Error bounds on the occupation of 2πu in BO₂

BO₂ is linear, in the order O–B–O along z. It has O–B = 1.26 Å. Ĥ is the Coulomb Hamiltonian of 11 electrons (10 more are frozen) in 9 orbitals: 4σg² 3σu² 1πu⁴ 1πg³ of Hartree–Fock (ROHF) in cc-pVDZ, and the lowest 3 of the 4 virtual combinations closest to the STO-3G space. Its rounded integrals define a finite-basis problem, not the continuum one. Energies are in mEh, with totals counted from E(ROHF) = −174.408 Eh. The spin-averaged Fock levels are 4σg −703 (86% on O), 3σu −681 (91% on O), 1πu −628/−547, 1πg −547/−329, 2πu 316/335 and 5σg 421 (67% on B). Percentages are uncertified weights of orbitals on sets of like atoms and, below, of vectors in excitations i → a of the ROHF determinant (only the largest are listed).

ψ is the lowest of 756 ²B₃g states (in D₂h), and A is the occupation of 2πu, the number of electrons in that shell. Operators are projected on these states. Enclose ⟨A⟩ in ψ from the means E, a and standard deviations σ, Δ of Ĥ, A in trial states φ: configuration interaction truncated by excitation rank. A sharp floor under the second level may be used. Bounds are rounded outwards. Widths are taken from the printed bounds; other table entries, intermediate steps and diagnostics use unrounded values.

As an exception, ratios quoted in the text come from the printed numbers. Bounds on sin θ are rounded up, and the worst-case cos θ down.

The one-electron matrix of A has the rounded eigenvalues 0 (×7), 1 (×2). Filling the unrounded ones from either end with 6 up spins and 5 down spins gives A₋ = 0 ≤ A ≤ A₊ = 4. The determinant is an eigenstate of A, with Δ = 0, and its σ² = 380² is 32% 1πu → 2πu, 20% 1πu² → 2πu² and 12% 4σg 1πu → 2πu 5σg. The second ²B₃g level (95% 1πu → 2πu), rounded down, is β = 282. A verified Cholesky factorization of Ĥ − β plus a rank-one term proves that only ψ lies below it (this step needs the whole matrix, and is not timed below).

Write ψ = φ cos θ + χ sin θ, with χ ⊥ φ. Any admixture of levels above β adds to the spread of φ's energy, so (Temple, Eckart) tan θ ≤ σ/(β − E), which for CIS is 323.8/(282 + 36.1): at worst, sin θ = 0.714 and cos θ = 0.7001. If B ⪰ 0 has mean b in φ, Cauchy–Schwarz gives ⟨B⟩ ≥ ⟨ψ|B|φ⟩²/b ≥ (b cos θ − Δ sin θ)²/b for a positive bracket (Weinhold). Here a = 0.046 and Δ = 0.2090. For B = A the bracket is 0.046×0.7001 − 0.2090×0.714 = −0.117, which adds nothing to A₋. For B = 4 − A the bracket is 3.954×0.7001 − 0.2090×0.714 = 2.619, so ⟨A⟩ ≤ 4 − 2.619²/3.954 ≈ 2.27.

The same steps for each trial state, with the milliseconds taken to find it, give:
φ | dimension | ms | E | σ | a | Δ | sin θ ≤ | lower | upper
ROHF | 1 | <0.1 | 0.0 | 380 | 0.000 | 0 | 0.803 | A₋ | 2.58
CIS | 7 | 0.3 | −36.1 | 324 | 0.046 | 0.209 | 0.714 | A₋ | 2.27
CISD | 54 | 0.7 | −106.1 | 143 | 0.097 | 0.352 | 0.347 | A₋ | 0.80
CISDT | 224 | 5 | −112.8 | 66.5 | 0.111 | 0.380 | 0.167 | 0.01 | 0.35
CISDTQ | 503 | 28 | −114.1 | 24.7 | 0.115 | 0.387 | 0.0622 | 0.07 | 0.18
CISDTQ5 | 695 | 47 | −114.3 | 4.60 | 0.116 | 0.389 | 0.0117 | 0.106 | 0.126
CISDTQ56 | 752 | 41 | −114.3 | 0.370 | 0.1155 | 0.389 | 0.000933 | 0.1148 | 0.1163

The width at CISDTQ56 is 1.3% of 0.116, the distance from ROHF's 0 to the uncertified true 0.116.

Diagonalization (uncertified) gives E₀ = −114.30 and ⟨A⟩ = 0.11553, and locates the slack. For some of the trial states, the table compares the bound on sin θ that an exact E₀ would allow with the true value, and then shows what the error χ is made of and how much it changes ⟨A⟩:
φ | E − E₀ | Eckart's √((E − E₀)/(β − E₀)) | true sin θ | χ | unsigned cosine of χ and (A − a)φ | linear term, sin 2θ ⟨χ, Aφ⟩ | ⟨A⟩ − a
CIS | 78 | 0.45 | 0.27 | 84% doubles | 0.13 | −0.014 | 0.070
CISD | 8.2 | 0.15 | 0.068 | 72% triples | 0.21 | 0.010 | 0.018
CISDT | 1.6 | 0.063 | 0.025 | 84% quadruples | 0.14 | 0.0026 | 0.0041
CISDTQ | 0.16 | 0.021 | 0.0071 | 90% 5-fold excitations | 0.079 | 0.00044 | 0.00058
CISDTQ5 | 0.0051 | 0.0036 | 0.0011 | 95% 6-fold excitations | 0.022 | 1.9×10⁻⁵ | 2.4×10⁻⁵

At CISD, the bound on sin θ is 5.1 times the truth: it allows for an error only 396 above E₀, while the root-mean-square excitation is 2120. For CISD, (A − a)φ is 72% doubles and χ mainly triples, and taking the two as parallel overstates the linear term 4.8-fold.

With CISDTQ56's sin θ ≤ 0.000933, other observables are bounded too:
observable | range | ROHF | a | Δ | lower | upper
spatial extent, Σr² over the 11 active electrons, about the centre of nuclear charge (in a₀²) | [59, 86.4] | 81.576 | 80.936 | 3.54 | 80.929 | 80.943
electric field gradient at O, Σq(3z² − r²)/r⁵ over all other charges q, about that nucleus, averaged over the 2 such atoms (in a.u.) | [−7.1, 7.8] | −0.4996 | −0.4901 | 2.01 | −0.4939 | −0.4863

Varying O–B, with new orbitals, CISDTQ56 gives:
O–B | β − E | σ | sin θ ≤ | range | a | Δ | lower | upper
1.10 Å | 550 | 0.182 | 0.000332 | [0, 4] | 0.08445 | 0.339 | 0.08422 | 0.08468
1.26 Å | 396 | 0.370 | 0.000933 | [0, 4] | 0.1155 | 0.389 | 0.1148 | 0.1163
1.50 Å | 250 | 0.802 | 0.00322 | [0, 4] | 0.1662 | 0.451 | 0.1633 | 0.1692
1.70 Å | 176 | 1.24 | 0.00705 | [0, 4] | 0.201 | 0.480 | 0.194 | 0.209
2.00 Å | 120 | 1.69 | 0.0142 | [0, 4] | 0.208 | 0.469 | 0.195 | 0.223

So ⟨A⟩ rises at each step up to 1.70 Å.